Free energy of a spin-1 Heisenberg cluster of seven sites

Quantum spins a, b, c, d, e, f, g of size 1 have H = ΣJ S·S′ = a·b + b·c + b·f + b·g − (a·f + a·g + c·d + d·e + e·f + e·g). With ħ and Boltzmann's constant 1, bound F = −T ln Z at T = 2.

Bounds are rounded outwards (lower ones down, upper ones up), and the gaps between them come from the printed numbers.

There are 3⁷ = 2187 states. With X = S(S + 1) = 2, the means mₙ of Hⁿ over them are m₁ = 0, m₂ = ΣJ²XX′/3 = (4×2² + 6×2²)/3 = 40/3 and, with two triangles, abf and abg, m₃ = (2/3)ΣΠ(JX) − ΣJ³XX′/6 = (2/3)(−2×8) − (−8)/6 = −28/3. Exact integer traces give the next ones as 1552/3, −9820/9, 280976/9, −9622676/81.

Adding angular momenta, b·(a + c + f + g) ≥ −5, −f·(a + e) ≥ −2, −g·(a + e) ≥ −2 and −d·(c + e) ≥ −2, so H ≥ −11. Likewise b·(a + c + f + g) ≤ 4, −f·(a + e) ≤ 3, −g·(a + e) ≤ 3 and −d·(c + e) ≤ 3, so H ≤ 13.

Z/2187 is the mean over the spectrum of φ(x) = exp(−(1/2)x), whose derivatives alternate in sign. A Gauss, Radau or Lobatto rule replaces the spectrum by a few weighted nodes with the same first K moments. It fixes none, one or both of those two ends as nodes, and the others are the roots of an orthogonal polynomial. By Hermite's remainder it overestimates Z if it has a node at −11, and otherwise underestimates it.
K = 2: Radau gives (40/403) φ(−11) + (363/403) φ(40/33) ≈ 24.29 + 0.49, so F ≥ −21.801.
   Radau gives (507/547) φ(−40/39) + (40/547) φ(13) ≈ 1.548 + 0.0001, so F ≤ −16.254.
K = 3: Lobatto gives 0.062597 φ(−11) + 0.9037 φ(108/389) + 0.03367 φ(13) ≈ 15.317 + 0.787 + 5×10⁻⁵, so F ≥ −20.939.
   Gauss, from the roots of 30x² + 21x − 400, gives 0.45229 φ(−4.0182) + 0.5477 φ(3.318) ≈ 3.373 + 0.104, so F ≤ −17.872.
K = 4: Radau, from the roots of 2999x² − 6143x − 29996, gives 0.024948 φ(−11) + 0.59645 φ(−2.300) + 0.37860 φ(4.348) ≈ 6.105 + 1.884 + 0.043, so F ≥ −19.548.
   Radau, from the roots of 4943x² + 13201x − 55916, gives 0.331053 φ(−4.95406) + 0.6584 φ(2.283) + 0.01050 φ(13) ≈ 3.941 + 0.210 + 2×10⁻⁵, so F ≤ −18.227.
K = 5: Lobatto, from the roots of 297732x² − 89837x − 3122292, gives 0.018434 φ(−11) + 0.4895 φ(−3.091) + 0.4872 φ(3.393) + 0.004839 φ(13) ≈ 4.511 + 2.296 + 0.089 + 7×10⁻⁶, so F ≥ −19.243.
   Gauss, from the roots of x³ + 1.81529x² − 37.5293x − 14.8706, gives 0.13778 φ(−6.9248) + 0.6431 φ(−0.3905) + 0.2191 φ(5.500) ≈ 4.394 + 0.782 + 0.014, so F ≤ −18.674.
K = 6: Radau, from the roots of x³ − 2.3767x² − 28.943x + 27.058, gives 0.01097 φ(−11) + 0.26374 φ(−4.8100) + 0.5881 φ(0.8939) + 0.1372 φ(6.293) ≈ 2.684 + 2.922 + 0.376 + 0.006, so F ≥ −18.961.
   Radau, from the roots of x³ + 4.27856x² − 30.9508x − 42.7354, gives 0.096321 φ(−7.6083) + 0.5880 φ(−1.231) + 0.3137 φ(4.561) + 0.002012 φ(13) ≈ 4.324 + 1.088 + 0.032 + 3×10⁻⁶, so F ≤ −18.769.

Twenty traces took 3 s. Gaps are relative to −T ln 2187 − F, which is 3.50 at the last row's midpoint, and some odd K are skipped.
K | F ≥ | F ≤ | gap
6 | −18.961 | −18.769 | 5.5%
7 | −18.915 | −18.853 | 1.8%
8 | −18.886 | −18.868 | 0.51%
9 | −18.8822 | −18.8778 | 0.13%
10 | −18.8802 | −18.8790 | 0.034%
12 | −18.879786 | −18.879743 | 0.0012%
14 | −18.8797713 | −18.8797700 | 3.7×10⁻⁵%
For the lower bound at K = 6, the bond-by-bond floor −14 gives −19.131, and the floor −10.89 from a certified diagonalization gives −18.955.

The susceptibility has χT = tr M²e^(−H/T)/Z, with M = ΣSᶻ. The same rules bound that trace, on the spectrum weighted by M², and it is divided by the opposite bound on Z. The mean of M² over all states is ΣX/3 = 14/3, that of M²H is (2/9)ΣJXX′ = −16/9, and higher powers of H give 584/9, −3880/27, 75944/27, −3172952/243. With K = 12:
T | F ≥ | F ≤ | χT ≥ | χT ≤
8 | −62.379 | −62.378 | 4.920 | 4.921
4 | −32.507 | −32.506 | 5.278 | 5.279
2 | −18.880 | −18.879 | 6.383 | 6.385
1 | −13.782 | −13.772 | 8.39 | 8.53
1/2 | −12.18 | −12.05 | 8.10 | 12.03